Chiral two-photon Rabi model with a Stark term and a cross-Kerr term: bounds on ⟨a†a⟩

A doublet (σz = ±1, σ₊ = σ₋† = |↑⟩⟨↓|) couples to untruncated oscillators a and b. In units of a's quantum,
H = a†a + 1.25b†b + 1.5σz − 0.1σz a†a + 0.1a†a b†b + 0.2(a²σ₊ + a†²σ₋) + 0.2(b†²σ₊ + b²σ₋).
Enclose ⟨a†a⟩ in the lowest of the states that H connects to |1,0,↓⟩ (one quantum in a, none in b).

Bounds are rounded outwards (lower ones down, upper ones up), and pivots are rounded down. Widths come from the printed numbers.

a²σ₊ annihilates |1,0,↓⟩, and b†²σ₊ and a†²σ₋ alternately generate |1,0,↓⟩, |1,2,↑⟩, |3,2,↓⟩, |3,4,↑⟩, |5,4,↓⟩, …. In this chain d(n) = ⟨n|H|n⟩ and β(n) = ⟨n−1|H|n⟩², counting sites from 0.
|2j+1,2j,↓⟩: d(2j) = (2j+1) + 1.25(2j) − 1.5 + 0.1(2j+1) + 0.1(2j+1)(2j) = 0.4j² + 4.9j − 0.4, β(2j) = 0.04(2j+1)(2j).
|2j+1,2j+2,↑⟩: d(2j+1) = (2j+1) + 1.25(2j+2) + 1.5 − 0.1(2j+1) + 0.1(2j+1)(2j+2) = 0.4j² + 4.9j + 5.1, β(2j+1) = 0.04(2j+2)(2j+1).
Thus d = −0.4, 5.1, 4.9, 10.4, 11, 16.5, 17.9, 23.4, … and β = 0, 0.08, 0.24, 0.48, 0.8, 1.2, 1.68, 2.24, ….

The lowest state is a trial state for H + εa†a, whose lowest level therefore obeys E(ε) ≤ E(0) + ε⟨a†a⟩. So E(0) is needed from above, and E(±ε) from below. The state ψ = (200, −10, 1) has Σψ² = 40101 and Σdψ² = −16000 + 510 + 4.9 = −15485.1, and the links subtract 2(2000√0.08 + 10√0.24) ≥ 1141.1, so ⟨H⟩ ≤ (−15485.1 − 1141.1)/40101 ≤ −0.4146. Its own value of a†a, (40000 + 100 + 3)/40101 ≈ 1.00, is no bound.

For ε = 0.05, d(2j) = 0.4j² + 5j − 0.35 and d(2j+1) = 0.4j² + 5j + 5.15. For any weight q > 0, a link can lower the energy by at most qψ(n)² + (β/q)ψ(n−1)², by a completed square. So H ≥ diag R, with R(n) = d(n) − q(n) − β(n+1)/q(n+1) and q(0) = 0. The weights q(2j) = 1.6(2j+1) and q(2j+1) = 1.6(2j+2) give, for n ≥ 1,
R(2j) = 0.4j² + 5j − 0.35 − 1.6(2j+1) − 0.025(2j+1) = 0.4j² + 1.75j − 1.975,
R(2j+1) = 0.4j² + 5j + 5.15 − 1.6(2j+2) − 0.025(2j+2) = 0.4j² + 1.75j + 1.9.
Beyond site 3, R(n) ≥ R(4) = 3.125 ≥ x = −0.3648, so there the pivots of H − x, eliminated inwards by p(n) = d(n) − x − β(n+1)/p(n+1), are at least q(n). From q(4) = 8, rounding down:
p(3): 10.9148 − 0.8/8 → 10.8148
p(2): 5.4148 − 0.48/10.8148 → 5.3704
p(1): 5.5148 − 0.24/5.3704 → 5.4701
p(0): 0.0148 − 0.08/5.4701 → 0.0001
All are positive, so E(0.05) ≥ −0.3648.

For ε = −0.05, d(2j) = 0.4j² + 4.8j − 0.45 and d(2j+1) = 0.4j² + 4.8j + 5.05. The same q gives R(2j) = 0.4j² + 1.55j − 2.075 and R(2j+1) = 0.4j² + 1.55j + 1.8. Beyond site 3, R(n) ≥ R(4) = 2.625 ≥ x = −0.4648, and from q(4) = 8:
p(3): 10.7148 − 0.8/8 → 10.6148
p(2): 5.2148 − 0.48/10.6148 → 5.1695
p(1): 5.5148 − 0.24/5.1695 → 5.4683
p(0): 0.0148 − 0.08/5.4683 → 0.0001
So E(−0.05) ≥ −0.4648.

Hence ⟨a†a⟩ ≥ (−0.3648 + 0.4146)/0.05 = 0.996 (which is trivial) and ⟨a†a⟩ ≤ (−0.4146 + 0.4648)/0.05 = 1.004. With more digits in the energies, and ⟨a†a⟩ ≈ 1.00 as the scale:
last site kept | ε | lower | upper | width/⟨a†a⟩
1 | ±0.1 | 0.9986 | 1.0014 | 0.0028
1 | ±0.01 | 0.986 | 1.014 | 0.028
1 | ±0.001 | 0.86 | 1.14 | 0.28
3 | ±0.1 | 1.0000444 | 1.0000483 | 3.9e-6
3 | ±0.01 | 1.0000451 | 1.0000475 | 2.4e-6
3 | ±0.001 | 1.000036 | 1.000056 | 2.0e-5
5 | ±0.1 | 1.0000445 | 1.0000482 | 3.7e-6
5 | ±0.01 | 1.00004611 | 1.00004649 | 3.8e-7
5 | ±0.001 | 1.00004620 | 1.00004640 | 2.0e-7

The curvature −E″(0) ≈ 3.6e-5 adds about 3.6e-5|ε| to the width at small ε, while errors in the energies are divided by |ε|. From the row with last site 5 and ε = ±0.001, 1.00004620 ≤ ⟨a†a⟩ ≤ 1.00004640.